Weighted Anderson clusters for a spin-½ Heisenberg strip with four sites, one triangle, one square and one pendant spin per cell

Each cell n ∈ ℤ has spins aₙ, bₙ, cₙ and dₙ of length ½ (ħ = 1), and

H = Σₙ [aₙ·bₙ + aₙ·cₙ + bₙ·cₙ + bₙ·aₙ₊₁ + cₙ·dₙ + cₙ·bₙ₊₁].

Bound the ground-state energy per cell, e, by sharing each coupling among its copies in a finite cluster, equally and then optimally.

Gaps come from the printed, rounded bounds.

If the translates of K add up to H, then e is at least K's lowest level. All bounds are verified and rounded outwards. On the consecutive sites a₁, b₁, c₁, d₁, a₂, b₂ (written a₁…b₂), equal shares give

K = (1/2) (a₁·b₁ + a₂·b₂) + a₁·c₁ + b₁·c₁ + b₁·a₂ + c₁·d₁ + c₁·b₂.

The sectors of K begin at −1.907 for total spin 0 (5 multiplets), −2.154 for 1 (9), −1.074 for 2 (5) and 1.5 for 3 (1). So e ≥ −2.154.

The lowest multiplet has ⟨a₁·b₁⟩ = 0.08 and ⟨a₂·b₂⟩ = −0.28. To first order, moving part of a positive coupling to a copy with a higher mean raises the level. Optimizing and rounding gives

K = 0.75 a₁·b₁ + 0.25 a₂·b₂ + a₁·c₁ + b₁·c₁ + b₁·a₂ + c₁·d₁ + c₁·b₂.

The sectors of K begin at −1.920 for total spin 0, −2.0984 for 1, −1.061 for 2 and 1.5 for 3. So e ≥ −2.099. This cluster's −2.098 in the table below uses the shares before rounding.

Matrix-product states of bond dimension χ give e ≤ −1.608 (χ = 2), −1.792 (χ = 4), −1.881 (χ = 8), −1.891 (χ = 16) and −1.893 (χ = 32 to 48). For 13 of the 30 clusters tried, picked by their results, the table has the lower bound with equal shares, that level's total spin, and the bound with optimized shares. A gap is the distance to −1.893 as a fraction of |e| ≈ 1.893.

cluster | spins | states | equal shares | total spin | gap | optimized | gap | time
a₁…b₂ | 6 | 64 | −2.154 | 1 | 14% | −2.098 | 11% | 0.03 s
a₁…c₂ | 7 | 128 | −2.168 | ½ | 15% | −2.070 | 9.4% | 0.06 s
c₁…b₃ | 8 | 256 | −2.212 | 1 | 17% | −1.987 | 5.0% | 0.08 s
a₁…a₃ | 9 | 512 | −2.048 | ½ | 8.2% | −1.983 | 4.8% | 0.1 s
b₁…b₃ | 9 | 512 | −2.129 | ½ | 12% | −1.979 | 4.5% | 0.1 s
c₁…c₃ | 9 | 512 | −2.136 | ½ | 13% | −1.970 | 4.1% | 0.1 s
d₁…d₃ | 9 | 512 | −2.178 | degenerate | 15% | −2.064 | 9.0% | 0.1 s
b₁…c₃ | 10 | 1024 | −2.052 | 0 | 8.4% | −1.948 | 2.9% | 0.2 s
a₁…c₃ | 11 | 2048 | −2.041 | ½ | 7.8% | −1.928 | 1.8% | 0.3 s
c₁…b₄ | 12 | 4096 | −2.061 | 1 | 8.9% | −1.925 | 1.7% | 0.4 s
c₁…c₄ | 13 | 8192 | −2.034 | ½ | 7.4% | −1.913 | 1.1% | 0.7 s
b₁…c₄ | 14 | 16384 | −2.013 | 0 | 6.3% | −1.912 | 1.0% | 4 s
c₁…d₄ | 14 | 16384 | −1.994 | 1 | 5.3% | −1.913 | 1.1% | 4 s

So −1.912 ≤ e ≤ −1.893. The lower bound comes from the row b₁…c₄, by a separate certificate that is not printed. Optimized, c₁…b₃ already beats the −1.994 of 14 spins with equal shares. The cluster d₁…d₃, which cuts b₁·a₂, c₁·d₁, c₁·b₂ on the left and b₃·a₄, c₃·b₄ on the right, leaves an optimized gap of 0.171, which is 2.2 times the 0.077 of c₁…c₃, which cuts a₁·c₁, b₁·c₁, b₁·a₂ on the left and b₃·a₄, c₃·d₃, c₃·b₄ on the right.

On b₁…c₄, the rounded shares below, listed from left to right, prove e ≥ −1.914. This cluster's −1.912 in the table above uses the shares before rounding. At the optimum, some state of the lowest level gives all copies of a term one mean. The means are uncertified.

term | copies' means at equal shares | new shares | common mean at the optimum | trial state
aₙ·bₙ | −0.25, −0.24, 0.01 | 0.33, 0.5, 0.17 | −0.197 | −0.201
aₙ·cₙ | −0.11, −0.19, −0.16 | 0.37, 0.48, 0.15 | −0.156 | −0.124
bₙ·cₙ | −0.24, −0.11, −0.03, −0.55 | 0, 0.45, 0.5, 0.05 | −0.153 | −0.159
bₙ·aₙ₊₁ | −0.62, −0.50, −0.59 | 0.02, 0.49, 0.49 | −0.542 | −0.546
cₙ·dₙ | −0.60, −0.64, −0.54 | 0.05, 0.52, 0.43 | −0.594 | −0.616
cₙ·bₙ₊₁ | −0.29, −0.24, −0.38 | 0.24, 0.54, 0.22 | −0.270 | −0.247

Periodic rings have the uncertified energies per cell −1.8601 for 2 cells (above [−1.912, −1.893]), −1.8613 for 3 (above) and −1.8866 for 4 (above).

With coupling J on cₙ·bₙ₊₁, the cluster a₁…b₂ has these rounded best shares. The upper bounds use χ ≤ 16.

J | equal-share bound | shares of aₙ·bₙ | e ≥ | e ≤
0.25 | −1.919 | 0.75, 0.25 | −1.859 | −1.773
0.5 | −1.980 | 0.75, 0.25 | −1.917 | −1.799
1.5 | −2.389 | 0.75, 0.25 | −2.351 | −2.042
2 | −2.668 | 0.75, 0.25 | −2.648 | −2.245